Consistent marginals for the XZ chain with off-diagonal exchange in a field

Each site n ∈ ℤ has a spin ½, with Pauli matrices Xₙ, Yₙ, Zₙ, and

H = Σₙ [−XₙXₙ₊₁ + 0.5 (XₙZₙ₊₁ + ZₙXₙ₊₁) − 1.5 (ZₙZₙ₊₁ + Zₙ)].

Bound the ground-state energy per site, e, by requiring a cluster's density matrix to look translation invariant.

Gaps and percentages come from the printed, rounded numbers, unless stated otherwise.

On sites 1, 2, 3, sharing each term equally among its copies gives

K = −(1/2) (X₁X₂ + X₂X₃ + Z₁ + Z₂ + Z₃) + (1/4) (X₁Z₂ + X₂Z₃ + Z₁X₂ + Z₂X₃) − (3/4) (Z₁Z₂ + Z₂Z₃),

whose translates add up to H. The lowest of the 8 levels of K is −3.2536. So e ≥ −3.2536 (bounds are verified and rounded outwards). Averaged over translations, the true state has the same reduced density matrix (marginal) on sites 1, 2 and on 2, 3, and minimizing ⟨K⟩ under that condition raises the bound to −3.2245. To see what matters, each row below requires one more operator to have the same mean on all its copies in the cluster. Each was picked for its gain and simplicity, from up to 13 tried at that step.

operator | copies' means in the previous optimal density matrix | e ≥ | part of the full gain so far
Zₙ | 0.940, 0.907, 0.940 | −3.2437 | 34%
Xₙ | −0.319, −0.267, −0.319 | −3.2245 | 100%

The multipliers of these conditions add terms that cancel between translates. Rounded, they give the certificate

K′ = −0.5 X₁X₂ − 0.5 X₂X₃ + 0.25 X₁Z₂ + 0.25 X₂Z₃ + 0.25 Z₁X₂ + 0.25 Z₂X₃ − 0.75 Z₁Z₂ − 0.75 Z₂Z₃ + 0.6 Z₁ − 2.7 Z₂ + 0.6 Z₃ − 0.3 X₁ + 0.6 X₂ − 0.3 X₃.

The lowest of the 8 levels of K′ is −3.2246. So e ≥ −3.2246. The last row's −3.2245 uses the multipliers before rounding, in a separate certificate.

On sites 1…4, equal shares give −3.2412, and equal marginals on 1, 2, 3 and on 2, 3, 4 give −3.2189.

operator | copies' means in the previous optimal density matrix | e ≥ | part of the full gain so far | lost if only this row is dropped (from unrounded values)
ZₙZₙ₊₁ | 0.922, 0.877, 0.922 | −3.2334 | 35% | under 0.1%
YₙYₙ₊₁ | −0.144, −0.178, −0.144 | −3.2320 | 41% | 0.2%
Xₙ | −0.323, −0.282, −0.282, −0.323 | −3.2198 | 96% | 57%
Zₙ | 0.943, 0.930, 0.930, 0.943 | −3.2189 | 100% | 4%

Rounded, the multipliers of these conditions give

K″ = −0.34 X₁X₂ − 0.32 X₂X₃ − 0.34 X₃X₄ + 0.16 X₁Z₂ + 0.18 X₂Z₃ + 0.16 X₃Z₄ + 0.16 Z₁X₂ + 0.18 Z₂X₃ + 0.16 Z₃X₄ − 0.7 Z₁Z₂ − 0.1 Z₂Z₃ − 0.7 Z₃Z₄ + 0.66 Z₁ − 1.41 Z₂ − 1.41 Z₃ + 0.66 Z₄ − 0.16 Y₁Y₂ + 0.32 Y₂Y₃ − 0.16 Y₃Y₄ − 0.24 X₁ + 0.24 X₂ + 0.24 X₃ − 0.24 X₄.

The lowest of the 16 levels of K″ is −3.2201. So e ≥ −3.2201. The last row's −3.2189 uses the multipliers before rounding, in a separate certificate.

Matrix-product states of bond dimension χ give e ≤ −3.217823 (χ = 2) and −3.217856 (χ = 4 to 32). The best product state found has −3.173121, so the correlation energy is about 0.044735. The table's three lower bounds impose no condition, equal means for the terms of H, and equal marginals. The gap from the third to −3.217856 is given relative to the correlation energy.

cluster | states | no condition | terms of H | marginals | gap | time
1, 2 | 4 | −3.364 | −3.364 | −3.364 | 327% | 0.4 s
1, 2, 3 | 8 | −3.2536 | −3.2245 | −3.2245 | 15% | 0.02 s
1…4 | 16 | −3.2412 | −3.2189 | −3.2189 | 2.3% | 0.04 s
1…5 | 32 | −3.236 | −3.21804 | −3.21800 | 0.32% | 0.04 s
1…6 | 64 | −3.232 | −3.217906 | −3.217880 | 0.054% | 0.1 s
1…7 | 128 | −3.230 | −3.217881 | −3.217861 | 0.011% | 3 s

Hence −3.217861 ≤ e ≤ −3.217856. The lower bound comes from the marginals on sites 1…7, by a separate certificate that is not printed.

uncertified mean | optimum on 3 spins | on 7 | trial state
XₙXₙ₊₁ | 0.223 | 0.201 | 0.201
XₙZₙ₊₁ | −0.243 | −0.252 | −0.252
ZₙXₙ₊₁ | −0.243 | −0.252 | −0.252
ZₙZₙ₊₁ | 0.904 | 0.904 | 0.904
Zₙ | 0.936 | 0.938 | 0.939
Xₙ | −0.292 | −0.301 | −0.301

The optimum has entropy under 0.01 bits on sites 1, 2, 3 but 0.08 on 1, 2, a drop that no translation-invariant state can have. On 1…7 the drop is 0.062 bits.

With coefficient g on O = Zₙ, equal marginals within sites 1…6 and freshly optimized trial states with χ ≤ 16 give:

g | e ≥ | e ≤ | product state | gap | ⟨O⟩ at the optimum | in the trial state
−0.375 | −2.19332 | −2.19316 | −2.13562 | 0.28% | 0.870 | 0.871
−0.75 | −2.526069 | −2.526004 | −2.474024 | 0.13% | 0.902 | 0.902
−1.5 | −3.217880 | −3.217856 | −3.173121 | 0.054% | 0.938 | 0.939
−2.25 | −3.929670 | −3.929659 | −3.889980 | 0.028% | 0.958 | 0.958
−3 | −4.652717 | −4.652711 | −4.616997 | 0.017% | 0.969 | 0.969